# A lower bound that keeps the on-site repulsion, by freezing one spin at a time: 9 electrons in 9 orbitals of CH₃CH₂···F···SiH₃ with F 2.53 Å from C2 and 1.78 Å from Si

The reacting complex CH₃CH₂···F···SiH₃, with F 2.53 Å from C2 and 1.78 Å from Si, in a straight line. Bond lengths in Å: Si–H10, Si–H11, Si–H12 1.46. We keep 9 electrons in 9 atom-centred combinations of ROHF/cc-pVDZ orbitals of the doublet, and freeze the other 34. They are 1 = sp(F→Si), 2 = sp(Si→F), 3 = sp(Si→H10), 4 = s(H10), 5 = sp(Si→H11), 6 = s(H11), 7 = sp(Si→H12), 8 = s(H12), 9 = sp(C2). Only the Coulomb integrals (pp|qq) and the larger exchange integrals (pq|pq) are kept, and the mean field of the others is included in h.

H = Σ h_pq E_pq + ½ Σ (pq|rs) (E_pq E_rs − δ_qr E_ps), where E_pq = a†_p↑ a_q↑ + a†_p↓ a_q↓. It is defined by these rounded integrals, in millihartree, with h_pq = h_qp and (pq|rs) = (qp|rs) = (rs|pq). Any others are zero.
h11 = −3562, h22 = −2752, h33 = −2707, h44 = −2495, h55 = −2707, h66 = −2496, h77 = −2707, h88 = −2496, h99 = −1498, h12 = −309, h13 = −53, h14 = 4, h15 = −53, h16 = 4, h17 = −53, h18 = 4, h19 = 46, h23 = −45, h24 = −12, h25 = −46, h26 = −12, h27 = −46, h28 = −12, h29 = −14, h34 = −288, h35 = −64, h36 = −36, h37 = −64, h38 = −36, h39 = −2, h45 = −36, h46 = −7, h47 = −36, h48 = −7, h56 = −288, h57 = −64, h58 = −36, h59 = −2, h67 = −36, h68 = −7, h69 = −1, h78 = −288, h79 = −2, h89 = −1
(11|11) = 1090, (11|22) = 412, (11|33) = 294, (11|44) = 220, (11|55) = 294, (11|66) = 220, (11|77) = 294, (11|88) = 220, (11|99) = 218, (22|22) = 422, (22|33) = 372, (22|44) = 278, (22|55) = 372, (22|66) = 278, (22|77) = 372, (22|88) = 278, (22|99) = 149, (33|33) = 474, (33|44) = 399, (33|55) = 387, (33|66) = 285, (33|77) = 387, (33|88) = 285, (33|99) = 127, (44|44) = 780, (44|55) = 285, (44|66) = 216, (44|77) = 285, (44|88) = 216, (44|99) = 112, (55|55) = 474, (55|66) = 399, (55|77) = 387, (55|88) = 285, (55|99) = 127, (66|66) = 780, (66|77) = 285, (66|88) = 216, (66|99) = 112, (77|77) = 474, (77|88) = 399, (77|99) = 127, (88|88) = 780, (88|99) = 112, (99|99) = 593
(23|23) = 42, (25|25) = 42, (27|27) = 42, (35|35) = 46, (37|37) = 46, (57|57) = 46

Proved bounds are rounded outwards, gaps and percentages come from the printed bounds, and a number after “at most” is rounded up. Means, estimates and other approximate numbers below are rounded one at a time, so a list of them can miss its exact total in the last digit, and one that shows as zero may just be small.

The aim is to bound the lowest energy E of 9 electrons from below, by an argument whose matrices have only one row for each orbital. Write n1 = E_11, T12 = E_12 + E_21 and so on, and |A|² = A†A.

## A trial state

For an upper bound use a Gutzwiller state ψ. Start from the determinant with these molecular orbitals, given as unnormalized combinations of orbitals 1 to 9:
two electrons in each of (50, 17, 1, −2, 1, −2, 1, −2, −2), (0, 2, 35, 50, 2, −1, 2, −1, 0), (0, 2, 2, −1, 35, 50, 2, −1, 0) and (0, 2, 2, −1, 2, −1, 35, 50, 0)
one up electron in (1, 4, 0, −1, 0, −1, 0, −1, 50)
Expand it in occupations of the original orbitals, and multiply each term by g_p for every doubly occupied p, with g = (0.7, 1, 1, 0.7, 1, 0.7, 1, 0.7, 0.7).
Summing exactly over its 10368 determinants gives, for the occupations and the main hops,
⟨n1⟩ ≈ 1.64, ⟨n2⟩ ≈ 0.36, ⟨n3⟩ ≈ 0.85, ⟨n4⟩ ≈ 1.15, ⟨n5⟩ ≈ 0.85, ⟨n6⟩ ≈ 1.15, ⟨n7⟩ ≈ 0.85, ⟨n8⟩ ≈ 1.15, ⟨n9⟩ ≈ 1.00, ⟨T12⟩ ≈ 1.50, ⟨T13⟩ ≈ 0.08, ⟨T15⟩ ≈ 0.08, ⟨T17⟩ ≈ 0.08, ⟨T19⟩ ≈ −0.12, ⟨T23⟩ ≈ 0.14, ⟨T25⟩ ≈ 0.14, ⟨T27⟩ ≈ 0.14, ⟨T34⟩ ≈ 1.93, ⟨T35⟩ ≈ 0.15, ⟨T37⟩ ≈ 0.15, ⟨T56⟩ ≈ 1.93, ⟨T57⟩ ≈ 0.15, ⟨T78⟩ ≈ 1.93
The one-electron part of H has the mean −26044.299 and the repulsion 10009.897, both rounded up, so E ≤ −16034.4.

## Dropping the fluctuations

Measure the charges from round values near their means, δn = n − (1.6, 0.4, 0.9, 1.1, 0.9, 1.1, 0.9, 1.1, 1), and let W = ½ Σ (pp|qq) δn_p δn_q, summed over all p and q. Each exchange integral contributes ½ (pq|pq)(T_pq² − n_p − n_q) to H. Centre its square in the same way, and let
X = 21(T23 − 0.1)² + 21(T25 − 0.1)² + 21(T27 − 0.1)² + 23(T35 − 0.1)² + 23(T37 − 0.1)² + 23(T57 − 0.1)²
Then
H − W − X = −12905.79 − 460.4 n1 − 127.2 n2 − 75.7 n3 − 104.5 n4 − 75.7 n5 − 105.5 n6 − 75.7 n7 − 105.5 n8 − 80.6 n9 − 309 T12 − 53 T13 + 4 T14 − 53 T15 + 4 T16 − 53 T17 + 4 T18 + 46 T19 − 40.8 T23 − 12 T24 − 41.8 T25 − 12 T26 − 41.8 T27 − 12 T28 − 14 T29 − 288 T34 − 59.4 T35 − 36 T36 − 59.4 T37 − 36 T38 − 2 T39 − 36 T45 − 7 T46 − 36 T47 − 7 T48 − 288 T56 − 59.4 T57 − 36 T58 − 2 T59 − 36 T67 − 7 T68 − T69 − 288 T78 − 2 T79 − T89
Call the matrix of this one-electron operator F. Its eigenvalues, rounded down and checked exactly, are −697.1, −476.3, −312.8, −312.4, −87.1, 66.5, 197.9, 198.2 and 211.9. The Coulomb matrix (pp|qq) is positive definite, so dropping W and X and filling the lowest levels gives Onsager's bound, E ≥ −12905.79 − 2·697.1 − 2·476.3 − 2·312.8 − 2·312.4 − 87.1 = −16590.09.

That is about 555.7 below the upper bound, and ⟨W⟩ in ψ accounts for 378.4 of it, because hopping keeps the charges fluctuating:
⟨δn1²⟩ ≈ 0.27, ⟨δn2²⟩ ≈ 0.27, ⟨δn3²⟩ ≈ 0.41, ⟨δn4²⟩ ≈ 0.41, ⟨δn5²⟩ ≈ 0.41, ⟨δn6²⟩ ≈ 0.41, ⟨δn7²⟩ ≈ 0.41, ⟨δn8²⟩ ≈ 0.41, ⟨δn9²⟩ ≈ 0.01

## How much on-site repulsion can be kept

The next argument can handle on-site terms ½ u_p δn_p², so take as much of them out of W as leaves the rest a sum of squares. Then Σ u_p c_p² can't exceed Σ (pp|qq) c_p c_q for any charges c that add up to zero. The tightest limits from moving one charge between two orbitals, along with the tightest for each orbital, are
u1 + u2 ≤ 688, u2 + u3 ≤ 152, u2 + u5 ≤ 152, u2 + u7 ≤ 152, u2 + u9 ≤ 717, u3 + u4 ≤ 456, u3 + u5 ≤ 174, u3 + u7 ≤ 174, u5 + u6 ≤ 456, u5 + u7 ≤ 174, u7 + u8 ≤ 456
W is smallest on a pattern of charges near c = (−1, 5, −1, 0, −2, 0, −1, 0, 0), which gives the limit u1 + 25 u2 + u3 + 4 u5 + u7 ≤ 1706.
Each unit of u_p gains about ½ ⟨δn_p²⟩, and the estimates here use unrounded values. Equal values can go up to about 49, for an estimated gain of 74. By this estimate, it is better to spend where the fluctuation is largest for its coefficient in these limits. Within the limits from every possible c, we maximize a weighted sum of the √(u_p + ū), where ū is the limit for equal values. We try weighting by the fluctuations, and then by how fast each u_p raises the next argument's bound, and keep the u with the higher bound. Tuning numerically gives
u = (584, 4, 12, 380, 12, 380, 12, 380, 312), with an estimated gain of 321.
With these values, the rest of W is smallest on a pattern of charges near c = (0, 0, 0, 0, 3, −2, −3, 2, 0), which gives the limit 9 u5 + 4 u6 + 9 u7 + 4 u8 ≤ 3342.
The δn add up to zero, so eliminate δn9 from W′ = W − ½ Σ u_p δn_p² and complete the square in each of the others in turn. The weights are about 176, 49, 33, 17, 32, 9.0, 32 and 7.5, all positive, so W′ ≥ 0, and dropping it leaves a Hubbard model.

## Freezing one spin at a time

Let z_p = n_p − 1 and s_pσ = 2 a†_pσ a_pσ − 1, which is ±1. Then ½ u_p z_p² = Δ_p (1 + s_p↑ s_p↓), with Δ = u/4. Following Langer and Mattis, give half of this interaction to each spin. The up electrons then move in a potential ±Δ_p that the down electrons set:
K↑ = Σ M_pq (a†_p↑ a_q↑ − ½ δ_pq), with M_pq = f_pq + δ_pq Δ_p s_p↓,
and likewise for K↓. Off the diagonal, f = F. On it, f_pp = F_pp − u_p z̄_p − μ − v_p, where z̄ = z − δn is roughly the mean of z, and μ is a chemical potential, which is tuned, and usually puts zero between the filled and empty eigenvalues of f, or near a half-filled one. The terms v_p z_p are held back to cancel ones that the squares will produce, so v is adjusted to match those, both before and after the squares are rounded. Take
Δ = (146, 1, 3, 95, 3, 95, 3, 95, 78)
z̄ = (0.6, −0.6, −0.1, 0.1, −0.1, 0.1, −0.1, 0.1, 0)
μ = −103
v = (−96.8, 0.2, 0.5, −10.5, 0.5, −9.5, 0.5, −7.5, 10.4)
Then f has the diagonal (−611, −22, 28, −29, 28, −31, 28, −33, 12). The constant gains tr F + Σ Δ + ½ Σ u z̄² + μ Σ z, and becomes −12905.79 − 1210.8 + 519 + 111.72 = −13485.87. So
H ≥ K↑ + K↓ − 13485.87 − 96.8 z1 + 0.2 z2 + 0.5 z3 − 10.5 z4 + 0.5 z5 − 9.5 z6 + 0.5 z7 − 7.5 z8 + 10.4 z9

For two vectors χ and φ, let C = Σ χ_p a_p↑ and B = Σ (Mφ)_p a_p↑. The s_p↓ commute with every a_q↑, so B†B + BB† is just |Mφ|², and the terms with six fermion operators cancel between these two squares:
|wC + B|² + |wC† − B†|² = w² |χ|² + |Mφ|² + w ([C†, B] + [B†, C])
If the χ and φ run over dual bases, the commutators add up to 4K↑. Since s² = 1, |Mφ|² = φ·Qφ + 2 Σ Δ_p φ_p (fφ)_p s_p↓, where Q = f² + Δ². So, dividing by 4w and adding the two spins,
K↑ + K↓ ≥ −Σ (w |χ|² + φ·Qφ/w)/2 − Σ r_p z_p, with r_p = Δ_p Σ φ_p (fφ)_p/w,
where the unlabelled sums run over the basis, and each member has its own w > 0. Call the first sum the cost. The lower triangle of Q, rounded, is
1: 500709
2: 201402, 101753
3: 48271, 25446, 97863
4: 20172, 14304, 5346, 95660
5: 48580, 25381, 26752, 21839, 97946
6: 20118, 14594, 21901, 22661, 5936, 95781
7: 48580, 25381, 26752, 21839, 26794, 21913, 97946
8: 20110, 14618, 21973, 22675, 21985, 22690, 6512, 95909
9: −22918, −13801, −1637, 1086, −1371, 1098, −1371, 1100, 8554

## Choosing the basis

The simplest choice makes χ = φ each orbital in turn, with w = √Q_pp. The cost is then about 708 + 319 + 313 + 309 + 313 + 309 + 313 + 310 + 92 = 2986, which would give about −16472 if the terms in z still cancelled. That wastes the off-diagonal part of Q. Replacing the basis vector φ⁽ᵏ⁾ by φ⁽ᵏ⁾ − x φ⁽ʲ⁾, and χ⁽ʲ⁾ by χ⁽ʲ⁾ + x χ⁽ᵏ⁾, keeps the bases dual. To second order it is best at x = Q_jk/(w_j (w_j + w_k)), where it gains Q_jk²/(2 w_j w_k (w_j + w_k)). These are the pairs with a Q_jk that is not rounded to zero, or the twelve largest if there are more, worked out from the unrounded Q.

| j, k | x | estimated gain |
| --- | --- | --- |
| 1, 2 | 0.28 | 87.5 |
| 1, 3 | 0.07 | 5.2 |
| 1, 5 | 0.07 | 5.2 |
| 1, 7 | 0.07 | 5.2 |
| 1, 9 | −0.04 | 5.0 |
| 2, 3 | 0.13 | 5.1 |
| 2, 5 | 0.13 | 5.1 |
| 2, 7 | 0.13 | 5.1 |
| 3, 5 | 0.14 | 5.8 |
| 3, 7 | 0.14 | 5.8 |
| 5, 7 | 0.14 | 5.9 |
| 6, 8 | 0.12 | 4.3 |

No basis can bring the cost below the trace of √Q, which is about 2784. That is reached when Σ w χχᵀ = √Q, so take the χ from completing squares in √Q, which to first order gives the x above. We choose the basis before the last adjustment of v, and so with a Q slightly different from the one shown. The dual vectors φ form a triangular matrix. Round it to one decimal, move entries below its diagonal by 0.1 where that lowers the cost, and drop those that gain almost nothing. The χ are then the exact duals of the φ, and are shown rounded. Each w is near √(φ·Qφ/|χ|²), and each cost (w |χ|² + φ·Qφ/w)/2 is rounded up.

| φ | χ | φ·Qφ | w | cost |
| --- | --- | --- | --- | --- |
| (1, 0, 0, 0, 0, 0, 0, 0, 0) | (1, 0.3, 0.03, 0.03, 0.036, 0.006, 0.04, 0.01, −0.03) | 500709 | 676 | 740.8 |
| (−0.3, 1, 0, 0, 0, 0, 0, 0, 0) | (0, 1, 0.1, 0.1, 0.12, 0.02, 0.134, 0.034, −0.1) | 25976 | 156 | 166.3 |
| (0, −0.1, 1, 0, 0, 0, 0, 0, 0) | (0, 0, 1, 0, 0.1, 0.1, 0.12, 0.12, 0) | 93792 | 299 | 313.7 |
| (0, −0.1, 0, 1, 0, 0, 0, 0, 0) | (0, 0, 0, 1, 0.1, 0.1, 0.12, 0.12, 0) | 93817 | 299 | 313.7 |
| (0, −0.1, −0.1, −0.1, 1, 0, 0, 0, 0) | (0, 0, 0, 0, 1, 0, 0.1, 0.1, 0) | 87006 | 292 | 298 |
| (0, 0, −0.1, −0.1, 0, 1, 0, 0, 0) | (0, 0, 0, 0, 0, 1, 0.1, 0.1, 0) | 88911 | 295 | 301.2 |
| (0, −0.1, −0.1, −0.1, −0.1, −0.1, 1, 0, 0) | (0, 0, 0, 0, 0, 0, 1, 0, 0) | 81983 | 286 | 286.4 |
| (0, 0, −0.1, −0.1, −0.1, −0.1, 0, 1, 0) | (0, 0, 0, 0, 0, 0, 0, 1, 0) | 84006 | 290 | 289.9 |
| (0, 0.1, 0, 0, 0, 0, 0, 0, 1) | (0, 0, 0, 0, 0, 0, 0, 0, 1) | 6811 | 83 | 82.6 |

They give r ≈ (−96.67, 0.47, 0.38, −10.52, 0.45, −9.60, 0.54, −7.99, 9.96). Since |z_p| ≤ 1, what is left of Σ (v_p − r_p) z_p is at least −1.7. Hence
E ≥ −13485.87 − 740.8 − 166.3 − 313.7 − 313.7 − 298 − 301.2 − 286.4 − 289.9 − 82.6 − 1.7 = −16280.17
which closes 56% of the gap between Onsager's bound and the upper bound.

## Where the slack is

The lower bound is at most 245.8 below the upper bound. Evaluating each nonnegative part in ψ shows where that slack lies.

| part | slack |
| --- | --- |
| W′, the repulsion that was dropped | 57.8 |
| X, the exchange squares | 124.2 |
| the squares of the first row | 15.6 |
| the squares of the second row | 11.2 |
| the squares of the third row | 4.7 |
| the squares of the fourth row | 5.2 |
| the squares of the fifth row | 4.4 |
| the squares of the sixth row | 5.9 |
| the squares of the seventh row | 4.3 |
| the squares of the eighth row | 6.4 |
| the squares of the ninth row | 3.7 |
| rounding, and the leftover terms in z | 2.4 |

## Result

So, rounding outwards, −16280.2 ≤ E ≤ −16034.4 is proved for this Hamiltonian. The window is 245.8 millihartree wide. Diagonalizing in floating point gives E ≈ −16039.1, which isn't part of the proof.

# The same method for 9 electrons in 9 orbitals of CH₃CH₂···F···SiH₃ with F 3.51 Å from C2 and 1.72 Å from Si

The reacting complex CH₃CH₂···F···SiH₃, with F 3.51 Å from C2 and 1.72 Å from Si, in a straight line. Bond lengths in Å: Si–H10, Si–H11, Si–H12 1.46. We keep 9 electrons in 9 atom-centred combinations of ROHF/cc-pVDZ orbitals of the doublet, and freeze the other 34. They are 1 = sp(F→Si), 2 = sp(Si→F), 3 = sp(Si→H10), 4 = s(H10), 5 = sp(Si→H11), 6 = s(H11), 7 = sp(Si→H12), 8 = s(H12), 9 = sp(C2). Only the Coulomb integrals (pp|qq) and the larger exchange integrals (pq|pq) are kept, and the mean field of the others is included in h.

H = Σ h_pq E_pq + ½ Σ (pq|rs) (E_pq E_rs − δ_qr E_ps), where E_pq = a†_p↑ a_q↑ + a†_p↓ a_q↓. It is defined by these rounded integrals, in millihartree, with h_pq = h_qp and (pq|rs) = (qp|rs) = (rs|pq). Any others are zero.
h11 = −3616, h22 = −2726, h33 = −2689, h44 = −2481, h55 = −2689, h66 = −2481, h77 = −2689, h88 = −2481, h99 = −1282, h12 = −343, h13 = −57, h14 = 5, h15 = −57, h16 = 5, h17 = −57, h18 = 5, h19 = 10, h23 = −44, h24 = −15, h25 = −44, h26 = −15, h27 = −44, h28 = −15, h29 = −9, h34 = −289, h35 = −64, h36 = −36, h37 = −64, h38 = −36, h45 = −36, h46 = −7, h47 = −36, h48 = −7, h56 = −289, h57 = −64, h58 = −35, h67 = −35, h68 = −7, h78 = −289
(11|11) = 1106, (11|22) = 421, (11|33) = 302, (11|44) = 225, (11|55) = 302, (11|66) = 225, (11|77) = 302, (11|88) = 225, (11|99) = 154, (22|22) = 417, (22|33) = 371, (22|44) = 278, (22|55) = 371, (22|66) = 278, (22|77) = 371, (22|88) = 278, (22|99) = 119, (33|33) = 473, (33|44) = 399, (33|55) = 387, (33|66) = 285, (33|77) = 387, (33|88) = 285, (33|99) = 105, (44|44) = 779, (44|55) = 285, (44|66) = 216, (44|77) = 285, (44|88) = 216, (44|99) = 95, (55|55) = 473, (55|66) = 399, (55|77) = 387, (55|88) = 285, (55|99) = 105, (66|66) = 779, (66|77) = 285, (66|88) = 216, (66|99) = 95, (77|77) = 473, (77|88) = 399, (77|99) = 105, (88|88) = 779, (88|99) = 95, (99|99) = 578
(23|23) = 41, (25|25) = 41, (27|27) = 41, (35|35) = 47, (37|37) = 47, (57|57) = 47

The aim is to bound the lowest energy E of 9 electrons from below, by an argument whose matrices have only one row for each orbital.

## A trial state

For an upper bound use a Gutzwiller state ψ. Start from the determinant with these molecular orbitals, given as unnormalized combinations of orbitals 1 to 9:
two electrons in each of (50, 17, 1, −2, 1, −2, 1, −2, 0), (0, 2, 35, 50, 2, −1, 2, −1, 0), (0, 2, 2, −1, 35, 50, 2, −1, 0) and (0, 2, 2, −1, 2, −1, 35, 50, 0)
one up electron in (0, 1, 0, 0, 0, 0, 0, 0, 50)
Expand it in occupations of the original orbitals, and multiply each term by g_p for every doubly occupied p, with g = (0.7, 1, 1, 0.7, 1, 0.7, 1, 0.7, 1).
Summing exactly over its 6144 determinants gives, for the occupations and the main hops,
⟨n1⟩ ≈ 1.64, ⟨n2⟩ ≈ 0.36, ⟨n3⟩ ≈ 0.85, ⟨n4⟩ ≈ 1.15, ⟨n5⟩ ≈ 0.85, ⟨n6⟩ ≈ 1.15, ⟨n7⟩ ≈ 0.85, ⟨n8⟩ ≈ 1.15, ⟨n9⟩ ≈ 1.00, ⟨T12⟩ ≈ 1.50, ⟨T13⟩ ≈ 0.08, ⟨T15⟩ ≈ 0.08, ⟨T17⟩ ≈ 0.08, ⟨T23⟩ ≈ 0.14, ⟨T25⟩ ≈ 0.14, ⟨T27⟩ ≈ 0.14, ⟨T34⟩ ≈ 1.93, ⟨T35⟩ ≈ 0.15, ⟨T37⟩ ≈ 0.15, ⟨T56⟩ ≈ 1.93, ⟨T57⟩ ≈ 0.15, ⟨T78⟩ ≈ 1.93
The one-electron part of H has the mean −25860.46 and the repulsion 9846.85, both rounded up, so E ≤ −16013.6.

## Dropping the fluctuations

Measure the charges from round values near their means, δn = n − (1.6, 0.4, 0.9, 1.1, 0.9, 1.1, 0.9, 1.1, 1), and let W = ½ Σ (pp|qq) δn_p δn_q, summed over all p and q. Each exchange integral contributes ½ (pq|pq)(T_pq² − n_p − n_q) to H. Centre its square in the same way, and let
X = 20.5(T23 − 0.1)² + 20.5(T25 − 0.1)² + 20.5(T27 − 0.1)² + 23.5(T35 − 0.1)² + 23.5(T37 − 0.1)² + 23.5(T57 − 0.1)²
Then
H − W − X = −12751.08 − 519.1 n1 − 117.5 n2 − 68.2 n3 − 100.1 n4 − 68.2 n5 − 100.1 n6 − 68.2 n7 − 100.1 n8 − 102 n9 − 343 T12 − 57 T13 + 5 T14 − 57 T15 + 5 T16 − 57 T17 + 5 T18 + 10 T19 − 39.9 T23 − 15 T24 − 39.9 T25 − 15 T26 − 39.9 T27 − 15 T28 − 9 T29 − 289 T34 − 59.3 T35 − 36 T36 − 59.3 T37 − 36 T38 − 36 T45 − 7 T46 − 36 T47 − 7 T48 − 289 T56 − 59.3 T57 − 35 T58 − 35 T67 − 7 T68 − 289 T78
Its eigenvalues, rounded down and checked exactly, are −757.1, −478.9, −308.5, −307.2, −102.9, 80.1, 205.1, 206.4 and 219.1. The Coulomb matrix (pp|qq) is positive definite, so dropping W and X and filling the lowest levels gives Onsager's bound, E ≥ −12751.08 − 2·757.1 − 2·478.9 − 2·308.5 − 2·307.2 − 102.9 = −16557.38.

That is about 543.8 below the upper bound, and ⟨W⟩ in ψ accounts for 374.1 of it, because hopping keeps the charges fluctuating:
⟨δn1²⟩ ≈ 0.27, ⟨δn2²⟩ ≈ 0.27, ⟨δn3²⟩ ≈ 0.41, ⟨δn4²⟩ ≈ 0.41, ⟨δn5²⟩ ≈ 0.41, ⟨δn6²⟩ ≈ 0.41, ⟨δn7²⟩ ≈ 0.41, ⟨δn8²⟩ ≈ 0.41, ⟨δn9²⟩ ≈ 0.00

## How much on-site repulsion can be kept

The next argument can handle on-site terms ½ u_p δn_p², so take as much of them out of W as leaves the rest a sum of squares. Then Σ u_p c_p² can't exceed Σ (pp|qq) c_p c_q for any charges c that add up to zero. The tightest limits from moving one charge between two orbitals, along with the tightest for each orbital, are
u1 + u2 ≤ 681, u2 + u3 ≤ 148, u2 + u5 ≤ 148, u2 + u7 ≤ 148, u2 + u9 ≤ 757, u3 + u4 ≤ 454, u3 + u5 ≤ 172, u3 + u7 ≤ 172, u5 + u6 ≤ 454, u5 + u7 ≤ 172, u7 + u8 ≤ 454
W is smallest on a pattern of charges near c = (−1, 5, −1, 0, −2, 0, −1, 0, 0), which gives the limit u1 + 25 u2 + u3 + 4 u5 + u7 ≤ 1605.
Equal values can go up to about 47, for an estimated gain of 70. Tuning numerically gives
u = (596, 0, 12, 380, 12, 380, 12, 380, 236), with an estimated gain of 321.
With these values, the rest of W is smallest on a pattern of charges near c = (0, 0, −2, 1, 2, −1, 0, 0, 0), which gives the limit 4 u3 + u4 + 4 u5 + u6 ≤ 902.
The δn add up to zero, so eliminate δn9 from W′ = W − ½ Σ u_p δn_p² and complete the square in each of the others in turn. The weights are about 272, 40, 33, 14, 33, 6.4, 32 and 5.3, all positive, so W′ ≥ 0, and dropping it leaves a Hubbard model.

## Freezing one spin at a time

Take
Δ = (149, 0, 3, 95, 3, 95, 3, 95, 59)
z̄ = (0.6, −0.6, −0.1, 0.1, −0.1, 0.1, −0.1, 0.1, 0)
μ = −104
v = (−98.7, 0.5, 0, −9.1, 0, −15.1, 0, −13.1, 1)
Then f has the diagonal (−674, −14, 37, −25, 37, −19, 37, −21, 1). The constant gains tr F + Σ Δ + ½ Σ u z̄² + μ Σ z, and becomes −12751.08 − 1243.5 + 502 + 113.16 = −13379.42. So
H ≥ K↑ + K↓ − 13379.42 − 98.7 z1 + 0.5 z2 − 9.1 z4 − 15.1 z6 − 13.1 z8 + z9

The lower triangle of Q, rounded, is
1: 604048
2: 242492, 123377
3: 54950, 28780, 99365
4: 22157, 13484, 1619, 96111
5: 54955, 28765, 26037, 21422, 99294
6: 22130, 13354, 21154, 22675, −181, 95776
7: 54955, 28765, 26037, 21422, 25495, 21231, 99294
8: 22120, 13384, 21226, 22689, 21301, 22105, 397, 95856
9: −3643, −3313, −211, 185, −211, 185, −211, 185, 3663

## Choosing the basis

The simplest choice makes χ = φ each orbital in turn, with w = √Q_pp. The cost is then about 777 + 351 + 315 + 310 + 315 + 309 + 315 + 310 + 61 = 3063, which would give about −16442 if the terms in z still cancelled. That wastes the off-diagonal part of Q. These are the pairs with a Q_jk that is not rounded to zero, or the twelve largest if there are more, worked out from the unrounded Q.

| j, k | x | estimated gain |
| --- | --- | --- |
| 1, 2 | 0.28 | 95.4 |
| 1, 3 | 0.06 | 5.6 |
| 1, 5 | 0.06 | 5.6 |
| 1, 7 | 0.06 | 5.6 |
| 2, 3 | 0.12 | 5.6 |
| 2, 5 | 0.12 | 5.6 |
| 2, 7 | 0.12 | 5.6 |
| 3, 5 | 0.13 | 5.4 |
| 3, 7 | 0.13 | 5.4 |
| 4, 6 | 0.12 | 4.3 |
| 4, 8 | 0.12 | 4.3 |
| 5, 7 | 0.13 | 5.2 |

No basis can bring the cost below the trace of √Q, which is about 2859. That is reached when Σ w χχᵀ = √Q, so take the χ from completing squares in √Q, which to first order gives the x above.

| φ | χ | φ·Qφ | w | cost |
| --- | --- | --- | --- | --- |
| (1, 0, 0, 0, 0, 0, 0, 0, 0) | (1, 0.3, 0.03, 0.03, 0.04, 0.03, 0.04, 0.01, 0) | 604048 | 742 | 813.7 |
| (−0.3, 1, 0, 0, 0, 0, 0, 0, 0) | (0, 1, 0.1, 0.1, 0.12, 0.108, 0.143, 0.029, 0) | 32246 | 174 | 185.6 |
| (0, −0.1, 1, 0, 0, 0, 0, 0, 0) | (0, 0, 1, 0, 0.1, 0.09, 0.119, 0.107, 0) | 94843 | 301 | 314.7 |
| (0, −0.1, 0, 1, 0, 0, 0, 0, 0) | (0, 0, 0, 1, 0.1, 0.09, 0.119, 0.107, 0) | 94648 | 301 | 314.4 |
| (0, −0.1, −0.1, −0.1, 1, 0, 0, 0, 0) | (0, 0, 0, 0, 1, −0.1, 0.09, 0.08, 0) | 88115 | 293 | 300.5 |
| (0, −0.1, −0.1, −0.1, 0.1, 1, 0, 0, 0) | (0, 0, 0, 0, 0, 1, 0.1, 0.09, 0) | 87838 | 294 | 299.1 |
| (0, −0.1, −0.1, −0.1, −0.1, −0.1, 1, 0, 0) | (0, 0, 0, 0, 0, 0, 1, −0.1, 0) | 83385 | 287 | 290.3 |
| (0, 0, −0.1, −0.1, −0.1, −0.1, 0.1, 1, 0) | (0, 0, 0, 0, 0, 0, 0, 1, 0) | 83340 | 289 | 288.7 |
| (0, 0, 0, 0, 0, 0, 0, 0, 1) | (0, 0, 0, 0, 0, 0, 0, 0, 1) | 3663 | 61 | 60.6 |

They give r ≈ (−99.2, 0.0, 0.5, −8.9, 0.3, −14.5, 0.4, −13.6, 1.0). Since |z_p| ≤ 1, what is left of Σ (v_p − r_p) z_p is at least −3.5. Hence
E ≥ −13379.42 − 813.7 − 185.6 − 314.7 − 314.4 − 300.5 − 299.1 − 290.3 − 288.7 − 60.6 − 3.5 = −16250.52
which closes 56% of the gap between Onsager's bound and the upper bound.

## Where the slack is

The lower bound is at most 237.0 below the upper bound.

| part | slack |
| --- | --- |
| W′, the repulsion that was dropped | 53.5 |
| X, the exchange squares | 124.2 |
| the squares of the first row | 14.6 |
| the squares of the second row | 8.7 |
| the squares of the third row | 4.7 |
| the squares of the fourth row | 5.8 |
| the squares of the fifth row | 5.1 |
| the squares of the sixth row | 5.1 |
| the squares of the seventh row | 4.5 |
| the squares of the eighth row | 5.2 |
| the squares of the ninth row | 1.3 |
| rounding, and the leftover terms in z | 4.1 |
| rounding of the total and of the rows above | 0.2 |

## Result

So, rounding outwards, −16250.6 ≤ E ≤ −16013.6 is proved for this Hamiltonian. The window is 237.0 millihartree wide. Diagonalizing in floating point gives E ≈ −16018.0, which isn't part of the proof.